Building the Kantorovich potential of three electrons on 6 sites of a square lattice

A finite lattice model has three electrons, at most one per site. The sites are A (1,0), B (0,1), C (1,1), D (2,1), E (1,2), F (2,2):

    A
  B C D
    E F

The Coulomb pair energy 60/r is rounded to w = 60, 42, 30, 27 at squared distances r² = 1, 2, 4, 5. The mean occupations are ρ = A 0.95, B 0.2, C 0.45, D 0.2, E 0.95, F 0.25. A plan is a mixture of configurations (lists of occupied sites) with these means, and V is the least mean repulsion of any plan. No quantum state with these occupations has less.

The pair energies are
   B  C  D  E  F
A 42 60 42 30 27
B    60 30 42 27
C       60 60 42
D          42 60
E             60

Given any potential u on the sites, call a configuration's repulsion minus its sum of u its net energy. If c is the lowest of the 20 net energies, averaging gives V ≥ c + Σ u_i ρ_i. Start from u = 0. The lowest configuration is ABF, so V ≥ c = 42 + 27 + 27 = 96.

If every lowest configuration has at most k electrons in a set S, but ρ(S) > k, raising u on S by δ gains δ(ρ(S) − k), until a fuller configuration ties. Each step scans many sets for an S with a large gain. It lists the configurations that are lowest, then one that ties with them soonest and its present net energy.
1. S = CE has ρ = 1.4 but gets none from ABF. ABE has 1 there, at 114, so δ = 18. Now u = (0, 0, 18, 0, 18, 0), c = 96, V ≥ 121.2.
2. S = CE has ρ = 1.4 but gets at most 1 from ABE, ABF, ADE, BDE. ACE has 2 there, at 150 − 18 − 18 = 114, so δ = 18. Now u = (0, 0, 36, 0, 36, 0), c = 78, V ≥ 128.4.
3. S = F has ρ = 0.25 but gets none from ABE, ACE, ADE, BDE. AEF has 1 there, at 117 − 36 = 81, so δ = 3. Now u = (0, 0, 36, 0, 36, 3), c = 78, V ≥ 129.15.
4. S = ABCDF has ρ = 2.05 but gets 2 from ABE, ACE, ADE, AEF, BDE. ACF has 3 there, at 129 − 36 − 3 = 90, so δ = 12. Now u = (12, 12, 48, 12, 36, 15), c = 54, V ≥ 129.75.

The lowest configurations can now be mixed into ρ, and such a plan attains the bound:
probability | configuration | repulsion | sum of u
0.4 | ACE | 60 + 30 + 60 = 150 | 96
0.2 | ADE | 42 + 30 + 42 = 114 | 60
0.2 | AEF | 30 + 27 + 60 = 117 | 63
0.15 | ABE | 42 + 30 + 42 = 114 | 60
0.05 | BCF | 60 + 27 + 42 = 129 | 75
Hence V = 0.4·150 + 0.2·114 + 0.2·117 + 0.15·114 + 0.05·129 = 129.75, which is 22.28 below the mean field, Σ_{i<j} w_ij ρ_i ρ_j ≈ 152.03. Relative to that 22.28, the gap was 151% initially, 38% after step 1, 6.1% after step 2 and 2.7% after step 3.